The Ising ferromagnet in a field on a three-dimensional net with coordination 4, from its Lee–Yang zeros

The infinite net has sites A, B, C and D in each cell (r₁,r₂,r₃). The bonds are A–B, A–C, A–D(0,0,−1), A–D(1,0,−1), B–C(0,−1,0), B–C(1,−1,0), B–D, C–D and their translates, where a bare letter means cell 0. Relative to all spins up, each bond of unlike spins has weight u = e^(−2βJ) = 1/2, and each down spin z = e^(−2βh) = 1/2. Bound p = lim (ln Z)/N per site.

Bounds, including that on the zeros' angle, are rounded outwards (lower ones down, upper ones up). Gaps come from the printed numbers.

By Lee and Yang all zeros lie at z = e^(iθ), so p is the mean of g(x) = ½ ln(1/4 + (1/2)x) over x = 2 − 2cos θ in [0, 4], and g's derivatives alternate in sign. The cluster expansion p = Σ bₖzᵏ gives cₖ = ⟨cos kθ⟩ = −k bₖ, and then ⟨x⟩ = 2 − 2c₁, ⟨x²⟩ = 6 − 8c₁ + 2c₂, and so on.

A cell has four sites of coordination 4, eight bonds, no triangles and one four-ring. Expanding the density of down spins on Weitz's tree of self-avoiding walks gives:
b₁ = u⁴, so c₁ = −1/16
b₂ = 2u⁶ − (5/2)u⁸, so c₂ = −11/256
b₃ = 6u⁸ − 16u¹⁰ + (31/3)u¹², so c₃ = −127/4096
b₄ = (1/4)u⁸ + 21u¹⁰ − (179/2)u¹² + 121u¹⁴ − 53u¹⁶, so c₄ ≈ −0.02484
b₅ = 2u¹⁰ + 79u¹² − 484u¹⁴ + 1022u¹⁶ − 926u¹⁸ + (1536/5)u²⁰, so c₅ ≈ −0.02027
b₆ = 14u¹² + 300u¹⁴ − 2568u¹⁶ + (22652/3)u¹⁸ − 10584u²⁰ + 7214u²² − (11561/6)u²⁴, so c₆ ≈ −0.01715
The next cₖ are about −0.0148, −0.0131, −0.0118, −0.0108, −0.00998.

For k = 0, 1, …, the moments mₖ = ⟨xᵏ⟩ begin 1, 17/8, 821/128, 43871/2048, 614729/8192, 17712529/65536. The means of (4 − x)xᵏ begin 15/8, 267/128, 8673/2048, 87207/8192, 1958799/65536. These means, and the rules and series below, use the unrounded cₖ.

A Gauss, Radau or Lobatto rule replaces the spectrum by a few weighted nodes with the same moments up to order K, fixing none, one or both ends of x's range as nodes. The others are the roots of a polynomial that is orthogonal under the weight which vanishes at those ends. The rule integrates a Hermite interpolant of g, whose remainder has one sign, so rules with a node at 0 give lower bounds and the others upper bounds.
K = 1: Lobatto gives (15/32) g(0) + (17/32) g(4) ≈ −0.325 + 0.215, so p ≥ −0.110.
   Gauss gives g(17/8), so p ≤ 0.136.
K = 2: Radau gives (243/821) g(0) + (578/821) g(821/272) ≈ −0.2052 + 0.1988, so p ≥ −0.007.
   Radau gives (50/77) g(89/80) + (27/77) g(4) ≈ −0.0699 + 0.1422, so p ≤ 0.073.
K = 3: Lobatto gives 0.2119 g(0) + 0.5216 g(2.030) + 0.2665 g(4) ≈ −0.147 + 0.061 + 0.108, so p ≥ 0.022.
   Gauss, from the roots of 192x² − 788x + 443, gives 0.4736 g(0.6723) + 0.5264 g(3.432) ≈ −0.126 + 0.178, so p ≤ 0.052.
K = 4: Radau, from the roots of 226816x² − 1142416x + 1161795, gives 0.1627 g(0) + 0.4113 g(1.414) + 0.4260 g(3.623) ≈ −0.113 − 0.009 + 0.154, so p ≥ 0.032.
   Radau, from the roots of 61952x² − 192048x + 73729, gives 0.3689 g(0.4489) + 0.4188 g(2.651) + 0.2123 g(4) ≈ −0.1375 + 0.0952 + 0.0861, so p ≤ 0.044.
K = 5: Lobatto, from the roots of 2359328x² − 9535880x + 7319103, gives 0.1306 g(0) + 0.3377 g(1.030) + 0.35371 g(3.0117) + 0.17796 g(4) ≈ −0.09053 − 0.04523 + 0.09956 + 0.07216, so p ≥ 0.0359.
   Gauss, from the roots of 4777984x³ − 29129728x² + 45258096x − 11684601, gives 0.29980 g(0.32101) + 0.34615 g(2.0385) + 0.35405 g(3.7371) ≈ −0.1335 + 0.0413 + 0.1329, so p ≤ 0.0407.

Gaps are relative to the last row's midpoint, p ≈ 0.0385, and K = 9 is skipped.
K | p ≥ | p ≤ | gap/p
6 | 0.0374 | 0.0395 | 5.5%
7 | 0.03803 | 0.03892 | 2.3%
8 | 0.03829 | 0.03869 | 1.0%
10 | 0.038458 | 0.038538 | 0.21%
11 | 0.038480 | 0.038518 | 0.099%
These rules and 11 exact moments took 2 s. Up to K = 2 the lower rules don't beat the trivial p ≥ 0. The cluster expansion begins 1/32 + 11/2048 + 127/98304 + 407/1048576 ≈ 0.03830. Over a range of z, until the bounds grow wide, K = 8 gives:
z | p ≥ | p ≤
1/10 | 0.006475 | 0.006476
1/4 | 0.017157 | 0.017159
1/2 | 0.03829 | 0.03869
3/4 | 0.059 | 0.074

The magnetization is M = ⟨(3/4)/(1/4 + (1/2)x)⟩. That function's derivatives have the opposite signs, so the K = 11 rules swap sides and give 0.90252 ≤ M ≤ 0.90339. The lowest node of the upper rule for p, x = 0.0879, proves that zeros come within 0.298 radians of z = 1.